Freezing one spin at a time: a lower bound for a 12-site piece of the triangular lattice in the Hubbard model

The sites, with one orbital each, lie on a triangular grid:

                     1   2
   3   4   5   6   7   8
 9  10      11  12

The 18 nearest-neighbour bonds are 1–2, 3–4–5–6–7–8, 9–10, 11–12, 1–7, 1–8, 2–8, 3–9, 3–10, 4–10, 5–11, 6–11, 6–12 and 7–12. The Hamiltonian is H = −Σ tᵢⱼhᵢⱼ + U Σ nᵢ↑nᵢ↓, where hᵢⱼ = Σσ (c†ᵢσ cⱼσ + h.c.) hops along a bond. The hopping tᵢⱼ is 2 on 7–12, and 1 on the other bonds, with U = 3.

We bound E₀, the lowest energy of this finite lattice model with 14 electrons, from below using only 12×12 matrices.

Bounds are rounded outwards (lower ones down, upper ones up), unless marked “about”. Gaps and percentages come from the printed numbers.

The one-electron levels are −3.644, −2.664, −2.188, −1.019, −0.040, 0.709, 1 (three times), 1.272, 1.959 and 2.615, so 14 free electrons leave an open shell, with two in the three orbitals at 1. Minimizing the one-body part and the interaction separately gives about −9.69. From above, the best determinant found, which breaks spin symmetry with |n↑ − n↓| up to 0.68, gives −4.889 and a Lanczos vector of spin 0 over 627,264 determinants gives E₀ ≤ −5.658, a correlation energy of 0.769.

Every multiplet has a state with seven electrons of each spin. Write H = H↑ + H↓, where H↑ has the up spins' one-body terms and half of the interaction. The down electrons don't move in H↑ (a Falicov–Kimball model), so its minimum is found by freezing them on seven sites, raising those by 1.5, and filling the lowest seven levels. H↓ has the same minimum. There are 792 patterns, in 428 symmetry classes, and all were bounded in interval arithmetic in 0.01 s. These are the lowest eight and the highest two. A bond is cut if just one of its ends holds a frozen electron.

frozen on | equivalent patterns | bonds cut | moving electrons there | energy ≥
{3, 4, 6, 7, 10, 11, 12} | 1 | 7 | 2.49 | −3.6291
{1, 3, 4, 6, 7, 10, 12} | 2 | 9 | 2.50 | −3.6225
{3, 5, 6, 7, 10, 11, 12} | 1 | 7 | 2.56 | −3.6182
{1, 2, 4, 6, 7, 8, 12} | 1 | 6 | 2.49 | −3.6103
{2, 3, 4, 6, 7, 10, 12} | 1 | 10 | 2.51 | −3.5713
{3, 6, 7, 9, 10, 11, 12} | 1 | 6 | 2.53 | −3.5673
{3, 4, 5, 6, 7, 10, 11} | 1 | 7 | 2.57 | −3.5510
{3, 5, 6, 7, 9, 10, 11} | 1 | 8 | 2.59 | −3.5406
{1, 2, 3, 4, 9, 11, 12} | 4 | 11 | 3.05 | −2.3867
{1, 2, 3, 4, 5, 9, 11} | 4 | 9 | 3.22 | −2.3521

With {3, 4, 6, 7, 10, 11, 12} frozen, the filled levels are −2.688, −1.856, −1.460, −0.410, 0.729, 1 and 1.056, and the next is 2.031. Before rounding, the filled levels add up to the table's first energy, so E₀ ≥ 2×(−3.6291) = −7.2582. That closes 60% of the distance from −9.69 to the upper bound and leaves 208% of the correlation energy.

Nothing yet makes the frozen and the moving electrons share one density, as the two spins do at Sᶻ = 0 in any multiplet. Adding Σ wᵢ(nᵢ↑ − nᵢ↓) to H↑ and subtracting it from H↓ leaves H unchanged, and keeps the halves mirror images. A moving electron now pays wᵢ and a frozen one −wᵢ. The table gives mean densities per spin and site for the pattern above, each rounded on its own, and tuned values of w, with w₁ = 0.

equivalent sites | frozen | moving | trial state | w
1, 8 | 0 | 0.95 | 0.61 | 0
2 | 0 | 0.96 | 0.60 | 0.12
3, 10 | 1 | 0.31 | 0.58 | −0.01
4 | 1 | 0.49 | 0.62 | 0.11
5 | 0 | 0.76 | 0.56 | 0
6 | 1 | 0.26 | 0.55 | −0.13
7 | 1 | 0.41 | 0.53 | −0.06
9 | 0 | 0.89 | 0.60 | 0.15
11 | 1 | 0.25 | 0.59 | 0.15
12 | 1 | 0.46 | 0.56 | −0.03

lowest patterns now | bonds cut | filled levels' sum ≥ | Σw over the pattern | energy ≥
{1, 2, 4, 5, 8, 9, 12} | 11 | −3.0432 | 0.35 | −3.3932
{3, 4, 6, 7, 10, 11, 12} | 7 | −3.3706 | 0.02 | −3.3906
{1, 2, 5, 7, 8, 9, 12} | 8 | −3.2102 | 0.18 | −3.3902
{2, 3, 4, 5, 7, 9, 10} | 8 | −3.0900 | 0.3 | −3.3900
{1, 2, 4, 6, 8, 11, 12} | 9 | −3.1698 | 0.22 | −3.3898
{1, 2, 3, 4, 8, 10, 12} | 8 | −3.2087 | 0.18 | −3.3887

So E₀ ≥ 2×(−3.3932) = −6.7864, and the gap shrinks by 29%, to 147% of the correlation energy. For other U and electron numbers N the same steps give:

U | N | a lowest pattern at w = 0 | bonds cut | E₀ ≥ | with tuned w | E₀ ≤ (determinant)
−4 | 14 | {1, 2, 4, 5, 8, 9, 12} | 11 | −37.623 | −37.138 | −35.380
0.5 | 14 | {1, 3, 6, 7, 8, 10, 12} | 9 | −14.112 | −13.986 | −13.752
2 | 14 | {3, 5, 6, 7, 10, 11, 12} | 7 | −9.849 | −9.480 | −8.257
4 | 14 | {3, 4, 6, 7, 10, 11, 12} | 7 | −4.833 | −4.235 | −1.736
8 | 14 | {3, 4, 6, 7, 10, 11, 12} | 7 | 4.127 | 4.965 | 8.489
16 | 14 | {3, 4, 6, 7, 9, 10, 12} | 6 | 20.669 | 21.666 | 25.426
3 | 8 | {2, 4, 9, 11} | 10 | −16.524 | −15.990 | −14.921
3 | 10 | {1, 3, 6, 8, 10} | 12 | −15.228 | −14.332 | −12.685
3 | 12 | {1, 3, 6, 8, 10, 12} | 13 | −12.108 | −11.334 | −9.230
3 | 16 | {3, 4, 5, 6, 7, 9, 10, 12} | 5 | −1.124 | −0.102 | 1.008
3 | 18 | {3, 4, 5, 6, 7, 9, 10, 11, 12} | 2 | 6.646 | 7.748 | 8.482
3 | 20 | {1, 3, 4, 5, 6, 7, 9, 10, 11, 12} | 3 | 15.002 | 15.796 | 16.268